The Neumann gap of a polyomino of 15 squares

· · · · A
B C D E F
G H I · ·
J K L · ·
M N O · ·

With ∂ψ/∂n = 0 on the boundary of these 15 unit squares, the continuum −∇² has λ₁ = 0. Bound λ₂. Does the Payne–Weinberger bound for convex regions survive?

Bounds are rounded outwards (lower ones down, upper ones up). Widths come from the printed bounds.

Let m be the mean of ψ on a square. Over adjacent pairs, Σ(m − m′)² ≤ ∫|∇ψ|², and the variance within the squares is at most ∫|∇ψ|²/π². Adding the variances between and within them gives 1/λ₂ ≤ 1/a + 1/π², where a is the gap of the squares' graph Laplacian.

Dropping BG, DI, JK, KL, MN and NO leaves a tree. Join every pair of squares by its path. By Cauchy–Schwarz, 15/a is at most the largest total length of the paths through one link.

link | smaller side | sizes | each side's summed distances to it | total length
CH | ABCDEF | 6, 9 | 11, 15 | 6×9 + 9×11 + 6×15 = 243
CD | ADEF | 4, 11 | 6, 25 | 4×11 + 11×6 + 4×25 = 210
DE | AEF | 3, 12 | 3, 36 | 3×12 + 12×3 + 3×36 = 180
GH | GJM | 3, 12 | 3, 26 | 3×12 + 12×3 + 3×26 = 150
HI | ILO | 3, 12 | 3, 26 | 3×12 + 12×3 + 3×26 = 150
EF | AF | 2, 13 | 1, 48 | 2×13 + 13×1 + 2×48 = 135
GJ | JM | 2, 13 | 1, 38 | 2×13 + 13×1 + 2×38 = 115
IL | LO | 2, 13 | 1, 38 | 2×13 + 13×1 + 2×38 = 115
HK | KN | 2, 13 | 1, 29 | 2×13 + 13×1 + 2×29 = 97
AF | A | 1, 14 | 0, 61 | 14 + 61 = 75
JM | M | 1, 14 | 0, 51 | 14 + 51 = 65
LO | O | 1, 14 | 0, 51 | 14 + 51 = 65
KN | N | 1, 14 | 0, 42 | 14 + 42 = 56
BC | B | 1, 14 | 0, 34 | 14 + 34 = 48

So a ≥ 5/81 and λ₂ ≥ 0.0613. The full Laplacian has the diagonal (1, 2, 3, 3, 2, 2, 3, 4, 3, 3, 4, 3, 2, 3, 2). With 0.169 taken off it, the pivots are 0.831, 1.83, 2.28, 2.39, 1.41, −0.080, 2.19, 2.86, 3.21, 2.27, 2.84, 2.10, 1.27, 1.23, 0.018. Only F's is negative, so a > 0.169 and λ₂ ≥ 0.166. From above, try a bilinear ψ with these corner values:

 ·  ·  ·  · 24 23
−4 −3  1  9 20 23
−5 −4 −1  6 18 22
−7 −6 −4 −3  ·  ·
−8 −8 −7 −7  ·  ·
−9 −9 −8 −8  ·  ·

Summed from A to O, ∫|∇ψ|² = (46 + 12 + 88 + 376 + 832 + 88 + 30 + 76 + 348 + 16 + 52 + 76 + 6 + 12 + 6)/6 = 344, ∫ψ² = (18244 + 582 + 154 + 694 + 6736 + 15544 + 1104 + 544 + 174 + 1900 + 1432 + 1030 + 2604 + 2310 + 2028)/36 = 1530 and ∫ψ = 2. Without its mean, ψ gives λ₂ ≤ 0.225. On triangles of diameter h, Crouzeix–Raviart elements with Liu's correction, and conforming linear ones, give these lower and upper bounds:

h | edges | lower | upper | width/upper | time
1 | 100 | 0.184 | 0.225 | 18% | 10 ms
1/2 | 380 | 0.194 | 0.211 | 8.1% | 20 ms
1/4 | 1480 | 0.1988 | 0.2049 | 3.0% | 50 ms
1/8 | 5840 | 0.2005 | 0.2030 | 1.2% | 0.3 s (also bounding λ₃ to λ₆)

The farthest corners are 5 apart across and 5 in height. For a convex region, Payne and Weinberger would give λ₂ ≥ π²/50 = 0.197. Here it happens to hold, since λ₂ ≥ 0.2005.